Casimir inequalities for the spin-(3/2, ½, ½) Heisenberg bond-alternating diamond chain

Each cell n ∈ ℤ has spins aₙ, bₙ and cₙ of lengths 3/2, ½ and ½ (ħ = 1), and

H = Σₙ [2 (aₙ·bₙ + aₙ·cₙ) + 3 (bₙ·aₙ₊₁ + cₙ·aₙ₊₁) + bₙ·cₙ].

Bound the ground-state energy per cell, e, in exact rationals by adding angular momenta.

Bounds and percentage ranges are rounded outwards (lower ends down, upper ends up). The gap and percentages come from the printed bounds.

Averaged over n, let x = ⟨aₙ·bₙ + aₙ·cₙ⟩/2, y = ⟨bₙ·aₙ₊₁ + cₙ·aₙ₊₁⟩/2 and z = ⟨bₙ·cₙ⟩, so that e = 4x + 6y + z. A block here is two groups of spins, with one coupling inside each and one between them. The pairs in a group of total length A add up to [A(A + 1) − Σs(s + 1)]/2, and groups of lengths A ≥ B have a scalar product in [−B(A + 1), AB]. A block's lowest level, averaged over its images under the lattice's symmetries, is a linear inequality on the means, and a linear program combines these.

Single bonds give x ≥ −5/4, y ≥ −5/4 and z ≥ −3/4, so e ≥ −5 − 15/2 − 3/4 = −53/4 = −13.25.

Blocks of three spins:
- b₁·(a₁ + a₂) ≥ −½×(3 + 1), so x + y ≥ −2 (the last optimum had −5/2).
- (b₁ + c₁ + a₂)² ≥ 3/4 (spin ½ or more) puts its three pairs' sum at or above (3/4 − 2×3/4 − 15/4)/2, so 2y + z ≥ −9/4 (was −13/4).
Then e = 4(x + y) + (2y + z) ≥ −8 − 9/4 = −41/4 = −10.25. An optimal point is x = −3/4, y = −5/4, z = 1/4. Such blocks of four, five or six gain nothing in x, y and z alone.

All two-group blocks of up to six among seven consecutive spins (ordered a₁, b₁, c₁, a₂, …), with 11 unknowns, stay at −41/4.

From above, take products of blocks in which two groups at full length are coupled to their least total spin. The projection theorem gives the moments, and a bond between blocks has their product. Periods of 1, 2 and 3 cells were searched.
- Single spins, repeated every cell: point a₁ up and b₁, c₁ down. Then x = −3/4, y = −3/4 and z = 1/4, so e ≤ −29/4 = −7.25.
- Pairs, repeated every cell: couple a₂ with c₁ to total spin 1, pointing up, so that ⟨c₁·a₂⟩ = −5/4, ⟨aᶻ₂⟩ = 5/4 and ⟨cᶻ₁⟩ = −1/4; point b₁ down. Then x = (−5/8 − 5/16)/2 = −15/32, y = (−5/4 − 5/8)/2 = −15/16 and z = 1/8, so e ≤ −59/8 = −7.375.
- Up to five spins, repeated every two cells: couple a₂ + a₃ (spin 3) with c₁ + b₂ + c₂ (spin 3/2) to total spin 3/2, pointing up, so that, for example, ⟨c₁·a₂⟩ = −1, ⟨aᶻ₂⟩ = 6/5 and ⟨cᶻ₁⟩ = −3/10; point b₁ down. Then x = (−3/5 − 2×1 − 9/25)/4 = −37/50, y = (−3×1 − 3/5)/4 = −9/10 and z = (3/20 + 1/4)/2 = 1/5, so e ≤ −204/25 = −8.16.

Numerically, locally translation-invariant density matrices on 9 spins certify e ≥ −9.597 (2 s for the best cluster tried), and a matrix-product state of bond dimension 32 certifies e ≤ −9.512 (0.8 s). The gap between the rational bounds −41/4 and −204/25 is 2.09, about 22% of |e| ≈ 9.512. By the numerical bounds, the rational lower bound's own error is 31 to 36% of that gap.

The matrix-product state has x = −0.846, y = −1.063 and z = 0.250 (uncertified). Its excess over −41/4 is the sum of each inequality's slack times its multiplier:

inequality | slack | multiplier | product
x + y ≥ −2 | 0.091 | 4 | 0.364
2y + z ≥ −9/4 | 0.374 | 1 | 0.374

These products, from the rounded means, add up to 0.738.

With coupling J on the z bonds, e = 4x + 6y + Jz. Other blocks then matter too:
- With b₁ + c₁ of length 0 or 1, 2 a₂·(b₁ + c₁) + 5 b₁·c₁ is at least 0 − 15/4 = −15/4 or −5 + 5/4 = −15/4, so 4y + 5z ≥ −15/4.
- With b₁ + c₁ of length 0 or 1, (a₁ + a₂)·(b₁ + c₁) + 4 b₁·c₁ is at least 0 − 3 = −3 or −4 + 1 = −3, so x + y + 2z ≥ −3/2.

J | optimal x, y, z | e ≥
0 to 21/2 | −3/4, −5/4, 1/4 | −21/2 + (1/4)J
21/2 to 12 | 0, 0, −3/4 | −(3/4)J